Freezing one spin at a time: a lower bound for a C₉H₉ anion with one triangle in the Hubbard model

The neutral parent is C₉H₉, with the SMILES [CH2]C=CC(C=C)=C1C=C1. Its nine carbons, numbered in that order, have one π orbital each, and the nine bonds are 1–2–3–4–5–6, 7–8–9, 4–7 and 7–9. The Hamiltonian is H = −t Σ hᵢⱼ + U Σ nᵢ↑nᵢ↓, where hᵢⱼ = Σσ (c†ᵢσ cⱼσ + h.c.) hops along a bond. Here t = 1 and U = 1, so energies are in units of t.

We bound E₀, the lowest energy of this finite lattice model with 10 π electrons, from below using only 9×9 matrices.

Bounds are rounded outwards (lower ones down, upper ones up), unless marked “about”. Gaps and percentages come from the printed numbers.

The Hückel levels are −2.322, −1.655, −1.239, −0.486, 0.316, 1 (twice), 1.330 and 2.056, so 10 free electrons close a shell below a gap of 0.684. Minimizing the one-body part and the interaction separately gives about −9.77. From above, the best determinant found gives −7.8729 and a Lanczos vector of spin 0 over 15,876 determinants gives E₀ ≤ −8.0243, a correlation energy of 0.1514.

Every multiplet has a state with five electrons of each spin. Write H = H↑ + H↓, where H↑ has the up spins' one-body terms and half of the interaction. The down electrons don't move in H↑ (a Falicov–Kimball model), so its minimum is found by freezing them on five atoms, raising those by 0.5, and filling the lowest five levels. H↓ has the same minimum. There are 126 patterns, in 91 symmetry classes, and all were bounded in interval arithmetic in <0.01 s. These are the lowest eight and the highest two. A bond is cut if just one of its ends holds a frozen electron.

frozen on | equivalent patterns | bonds cut | moving electrons there | energy ≥
{2, 5, 7, 8, 9} | 1 | 5 | 2.01 | −4.3193
{3, 5, 7, 8, 9} | 1 | 5 | 2.11 | −4.2536
{2, 4, 7, 8, 9} | 1 | 4 | 2.15 | −4.2501
{4, 5, 7, 8, 9} | 1 | 2 | 2.21 | −4.2447
{2, 6, 7, 8, 9} | 1 | 4 | 2.17 | −4.2422
{5, 6, 7, 8, 9} | 1 | 2 | 2.26 | −4.2264
{2, 4, 5, 8, 9} | 1 | 7 | 2.21 | −4.2201
{2, 3, 7, 8, 9} | 1 | 3 | 2.25 | −4.2135
{1, 3, 4, 5, 6} | 1 | 3 | 2.95 | −3.8337
{1, 2, 3, 4, 6} | 1 | 3 | 2.95 | −3.8273

With {2, 5, 7, 8, 9} frozen, the filled levels are −2.007, −1.343, −0.979, −0.400 and 0.410, and the next is 1.375. Before rounding, the filled levels add up to the table's first energy, so E₀ ≥ 2×(−4.3193) = −8.6386. That closes 65% of the distance from −9.77 to the upper bound and leaves 406% of the correlation energy.

Nothing yet makes the frozen and the moving electrons share one density, as the two spins do at Sᶻ = 0 in any multiplet. Adding Σ wᵢ(nᵢ↑ − nᵢ↓) to H↑ and subtracting it from H↓ leaves H unchanged, and keeps the halves mirror images. A moving electron now pays wᵢ and a frozen one −wᵢ. The table gives mean densities per spin and atom for the pattern above, each rounded on its own, and tuned values of w, with w₁ = 0.

equivalent atoms | frozen | moving | trial state | w
1 | 0 | 0.81 | 0.72 | 0
2 | 1 | 0.45 | 0.56 | −0.09
3 | 0 | 0.74 | 0.69 | −0.02
4 | 0 | 0.69 | 0.61 | −0.06
5 | 1 | 0.43 | 0.52 | −0.1
6 | 0 | 0.75 | 0.59 | −0.05
7 | 1 | 0.39 | 0.49 | −0.12
8, 9 | 1 | 0.37 | 0.41 | −0.2

lowest patterns now | bonds cut | filled levels' sum ≥ | Σw over the pattern | energy ≥
{2, 3, 4, 5, 7} | 4 | −4.4285 | −0.39 | −4.0385
{2, 3, 5, 6, 7} | 6 | −4.4184 | −0.38 | −4.0384
{2, 3, 5, 7, 8} | 7 | −4.5679 | −0.53 | −4.0379
{1, 2, 4, 5, 7} | 5 | −4.4059 | −0.37 | −4.0359
{1, 2, 4, 5, 6} | 3 | −4.3354 | −0.3 | −4.0354
{1, 2, 4, 6, 8} | 7 | −4.4346 | −0.4 | −4.0346

So E₀ ≥ 2×(−4.0385) = −8.0770, and the gap shrinks by 91%, to 35% of the correlation energy. For other U and electron numbers N the same steps give:

U | N | a lowest pattern at w = 0 | bonds cut | E₀ ≥ | with tuned w | E₀ ≤ (determinant)
−4 | 10 | {1, 3, 4, 6, 8} | 7 | −25.588 | −25.276 | −23.760
0.5 | 10 | {2, 5, 7, 8, 9} | 5 | −9.673 | −9.371 | −9.317
2 | 10 | {2, 5, 7, 8, 9} | 5 | −6.736 | −5.946 | −5.017
4 | 10 | {2, 5, 7, 8, 9} | 5 | −3.446 | −2.611 | −0.902
8 | 10 | {2, 5, 7, 8, 9} | 5 | 1.901 | 2.638 | 4.497
16 | 10 | {2, 4, 7, 8, 9} | 4 | 10.731 | 11.390 | 13.206
1 | 8 | {1, 7, 8, 9} | 2 | −9.967 | −9.831 | −9.588
1 | 12 | {2, 3, 4, 7, 8, 9} | 2 | −5.403 | −5.161 | −4.970